How much frustration a ferromagnet on the simplex-decorated kagome lattice survives, J = (J₁, −1, −1, −1)

Spins 1/2 sit on the infinite kagome lattice with every site replaced by a fully connected group of sites, one for each of its bonds. Its 2D cell has twelve sites (A1 to A12), and A6(−1,1) is A6 shifted by (−1,1) cells. Each cell's 24 bonds form four symmetry classes:
class 1, J₁ > 0: A1–A3, A2–A5, A4–A8, A6–A12, A7–A10, A9–A11 (making dimers)
class 2, J₂ = −1: A1–A5, A2–A3, A4–A6, A7–A9, A8–A12, A10–A11 (making dimers)
class 3, J₃ = −1: A1–A2, A3–A5, A4–A12, A6–A8, A7–A11, A9–A10 (making dimers)
class 4, J₄ = −1: A1–A7, A2–A6(−1,1), A3–A4, A5–A9(0,1), A8–A10, A11–A12(−1,0) (making dimers)
H = Σ J Sᵢ·Sⱼ counts each bond once, with ħ = 1. Bound J₁*, the largest J₁ at which the fully polarized state is a ground state.

Bounds are rounded outwards (lower ones down, upper ones up). Gaps and percentages come from the printed bounds.

Let p₁, p₂, p₃, p₄ average the singlet projector Π = 1/4 − S·S by class. A cell's energy exceeds the polarized state's by −6J₁p₁ + 6p₂ + 6p₃ + 6p₄. Three spins obey aΠ₁₂ + bΠ₂₃ ≥ Π₁₃/(1/a + 1/b) for a, b > 0, like conductances in series. The path A1–A5–A3 spans a class-1 bond. Sharing each ferromagnetic coupling among that path's symmetry copies gives 1 to its one class-2 bond and 1 to its one class-3 bond. So J₁* ≥ 1/(1 + 1) = 1/2.

To test magnons of long wavelength, tilt the spins by small angles proportional to u = 0, 1, 0, 0, −1, 0, 0, 0, −1, 0, 1, 0 on A1, A2, A3, A4, A5, A6, A7, A8, A9, A10, A11, A12, growing by −1 and 0 per cell along the axes. A bond's Π is then proportional to (Δu)², and by class Σ(Δu)² is 2 × 2² = 8, 4 × 1² = 4, 4 × 1² = 4 and 0. So J₁* ≤ (4 + 4)/8 = 1.

Each of these optimized states lies below the polarized one for J₁ over its entry, by interval arithmetic.
state | J₁* ≤
two magnons over 3000 nearby relative positions, with Bloch phases (0°, 0°) per cell | 0.783
three magnons over 9000 nearby relative positions, with Bloch phases (180°, 180°) per cell | 0.799
four magnons over 12000 nearby relative positions, with Bloch phases (0°, 0°) per cell | 0.746
one 12-site cluster, repeated by (1,0) (0,1), with p₁ = 0.97 | 0.709
two 12-site clusters joined by six 4-site gates, repeated by (1,0) (1,−2), with p₁ = 0.97 | 0.709

Spread the coefficients of −6J₁p₁ + 6p₂ + 6p₃ + 6p₄ over a cluster to make an operator W, perhaps with added terms whose weights cancel over equivalent places. If W ≥ 0, then summing its symmetry copies shows that no state lies below the polarized one, so J₁* ≥ J₁. Here are six of 50 clusters tried with tuned weights, each the best trade-off of bound and simplicity in its size range, except V, picked as a weaker contrast:
I, a class-3 bond with its four neighbours: A1, A2, A3, A5, A7, A6(−1,1)
II, a tetrahedron with its four neighbours: A1, A2, A3, A5, A4, A7, A9(0,1), A6(−1,1)
III, a class-1 bond with two of its four neighbours and six further sites: A1, A3, A4, A7, A8, A10, A11, A12, A6, A9
IV, a hexagon with its six neighbours: A1, A3, A4, A8, A10, A7, A2, A5, A6, A9, A11, A12
V, a class-4 bond with its six neighbours and four further sites: A1, A7, A3, A10, A2, A11, A5, A9, A4, A8, A12(−1,0), A6(−1,1)
VI, a class-1 bond with its four neighbours and eight further sites: A1, A3, A2, A5, A4, A7, A8, A10, A11, A12, A6, A9, A5(0,−1), A2(1,−1)
The table has the best J₁ at which a search by Newton's method certified each, to 0.001, with the number of free weights in brackets.
cluster | sites | equal weights | tuned weights | added pair terms | added four-site terms | gap relative to 0.709 | seconds
I | 6 | 0.590 | 0.590 (1) | none free | none free | 17% | 0.2
II | 8 | 0.595 | none free | none free | none free | 16% | 0.2
III | 10 | 0.261 | 0.618 (5) | 0.632 (12) | not run | 11% | 1
IV | 12 | 0.603 | 0.642 (1) | none free | not run | 9.4% | 1
V | 12 | 0.203 | 0.626 (6) | 0.643 (16) | not run | 9.3% | 6
VI | 14 | 0.613 | 0.646 (9) | 0.648 (27) | not run | 8.6% | 23

At J₁ = 0.64, number the sites of IV from 1 to 12 and share out these weights evenly:
Π, class 1, total −3.84: −2.94 over 1–2, 3–4, 5–6; −0.9 over 7–8, 9–12, 10–11
Π, class 2, total 6: 6 over 1–8, 2–7, 3–9, 4–12, 5–11, 6–10
Π, class 3, total 6: 6 over 1–7, 2–8, 3–12, 4–9, 5–10, 6–11
Π, class 4, total 6: 6 over 1–6, 2–3, 4–5
Interval Cholesky factorization proves W ≥ 0.0053 outside the polarized multiplet, where it vanishes, so J₁* ≥ 0.64. The table's 0.642 comes from a separate certificate at that J₁, with the weights tuned to seven decimals.

The best lower bound is the table's entry for VI with added pair terms, whose certificate isn't printed. So 0.648 ≤ J₁* ≤ 0.709. Cluster VI closes 71% of the distance from 0.5 to 0.709. The softest single magnon found would put the threshold at 1.000, which the state of one 12-site cluster proves too high by at least 0.291.